Ground-state bootstrap of a Kerr oscillator and one linear mode with one- and two-photon driving

Bosonic modes a and b have, with no cut-off on the number of quanta,
  H = a†²a² − 4a†a − 0.5(a†² + a²) + 2b†b − 2(b† + b) − 0.5(a†b + b†a).
Bound its lowest eigenvalue E₀ on both sides.

Bounds, including derived ones, are rounded outwards (lower ones down, upper ones up). Widths and growth factors come from the printed numbers, and keep two significant digits.

Means are taken in a ground state, averaged over complex conjugation, so they are real. The equations of motion are
  [a, H] = 2a†a² − a† − 4a − 0.5b
  [b, H] = −0.5a + 2b − 2
Stationarity, ⟨[O, H]⟩ = 0, gives
  O = a: 2⟨a†a²⟩ − 5⟨a⟩ − 0.5⟨b⟩ = 0
  O = b: −0.5⟨a⟩ + 2⟨b⟩ − 2 = 0
  O = a²: 4⟨a†a³⟩ − 6⟨a²⟩ − 2⟨a†a⟩ − ⟨ab⟩ − 1 = 0
  O = a†b: −2⟨a†b†a²⟩ − 0.5⟨a†a⟩ + ⟨ab⟩ + 6⟨b†a⟩ + 0.5⟨b†b⟩ − 2⟨a⟩ = 0
  O = ab: 2⟨a†a²b⟩ − 0.5⟨a²⟩ − 2⟨ab⟩ − ⟨b†a⟩ − 0.5⟨b²⟩ − 2⟨a⟩ = 0
No operator lowers the ground energy, so ⟨O†[H, O]⟩ ≥ 0:
  O = a: −2⟨a†²a²⟩ + ⟨a²⟩ + 4⟨a†a⟩ + 0.5⟨b†a⟩ ≥ 0
  O = a†: 2⟨a†²a²⟩ − ⟨a²⟩ − 0.5⟨b†a⟩ − 4 ≥ 0
  O = b: 0.5⟨b†a⟩ − 2⟨b†b⟩ + 2⟨b⟩ ≥ 0
  O = b†: −0.5⟨b†a⟩ + 2⟨b†b⟩ − 2⟨b⟩ + 2 ≥ 0
  O = a†a: 2⟨a²⟩ + 0.5⟨b†a⟩ ≥ 0
  O = a†b: 2⟨a†²b†a²b⟩ + 0.5⟨a†b†a²⟩ − ⟨b†a²b⟩ − 2⟨a†b†ab⟩ − 0.5⟨b†²ab⟩ + 2⟨a†ab⟩ + 0.5⟨b†a⟩ − 6⟨b†b⟩ + 2⟨b⟩ ≥ 0

For a short certificate, H equals −11.43 + v†Gv, where the positive pivots of G's Gaussian elimination show that it is a sum of squares:
  v = (a², b, a†a, b†, a, a†, 1), G = [0.095, 0, 0, 0, −0.0095, 0, −0.238; 0, 1.99444, −0.054, 0, −0.47, −0.029, −1.83; 0, −0.054, 0.905, 0.054, 0.5025, −0.493, −2.78; 0, 0, 0.054, 0.00556, 0.029, −0.03, −0.17; −0.0095, −0.47, 0.5025, 0.029, 0.383, −0.262, −1.08; 0, −0.029, −0.493, −0.03, −0.262, 0.272, 1.573; −0.238, −1.83, −2.78, −0.17, −1.08, 1.573, 11.15244], pivots ≈ 0.095, 2.0, 0.90, 0.0023, 0.0058, 0.0014, 0.015
So E₀ ≥ −11.43.

By themselves, squares O†O with O above weight 2 add nothing, since their leading terms can't cancel. They count in the rows that impose both ⟨O†O⟩ ≥ 0 and ⟨O†[H, O]⟩ ≥ 0. The weights are 1 for a and 2 for b. The table has the least and greatest ⟨H⟩ that the constraints allow, for all O up to a weight, from exactly checked semidefinite duals. The width between them is relative to 0.975, the best upper bound's gain over the best coherent state, whose energy is about −10.191.

constraints | free moments | lower | upper | width | seconds
squares only | 16 | −11.216 | none | — | 0.02
both, weight 2 | 14 | −11.215 | −4.287 | 7.1 | 0.05
both, weight 3 | 33 | −11.16716 | −7.867 | 3.4 | 0.1
both, weight 4 | 60 | −11.16637480 | −11.090 | 0.078 | 0.5
both, weight 5 | 102 | −11.166374505 | −11.166374483 | 2.3×10⁻⁸ | 4

A trial state with 30 oscillator states a mode gives E₀ ≤ −11.166374504. With constraints left out at weight 4, each bound's distance from the opposite end of the best interval, [−11.166374505, −11.166374504], grows by the factor in brackets:

restriction | lower | upper
O above weight 2 only annihilates | −11.1693 (×9900) | −5.099 (×79)
O above weight 2 has at most one creation operator | −11.166419 (×150) | −10.678 (×6.4)
no O above weight 2 mixes modes | −11.16660 (×760) | −8.095 (×40)
⟨O†[H, O]⟩ ≥ 0 only to weight 3, stationarity kept | −11.166398 (×79) | −8.341 (×37)
⟨O†O⟩ only to weight 3 | −11.166426 (×170) | −8.243 (×38)

With ⟨H⟩ at most the trial state's energy, the constraints bound other means, beside uncertified values.

mean of | certified at weight 4 | an optimum with squares only
a†a | [3.00122, 3.00124] | 3.01
b†b | [2.00184, 2.00185] | 1.94
a†²a² | [7.17046, 7.17051] | 7.07
a† + a | [3.31429, 3.31431] | 3.07
a†² + a² | [4.62945, 4.62947] | 4.71
a†b + b†a | [4.72751, 4.72753] | 4.51
a†b† + ab | [4.61715, 4.61717] | 4.40
a†b†ab | [5.89956, 5.89958] | not fixed

The best coherent state, rounded to a = 1.6 and b = 1.4, gives E₀ ≤ −10.166. The ratio ⟨a†²a²⟩/⟨a†a⟩² is in [0.7960, 0.7961], so the number distribution is narrower than Poisson's. The variance of a + a† is in [0.6472, 0.6475], below the vacuum's 1. The covariance of a†a and b†b is negative, in [−0.10848, −0.10838].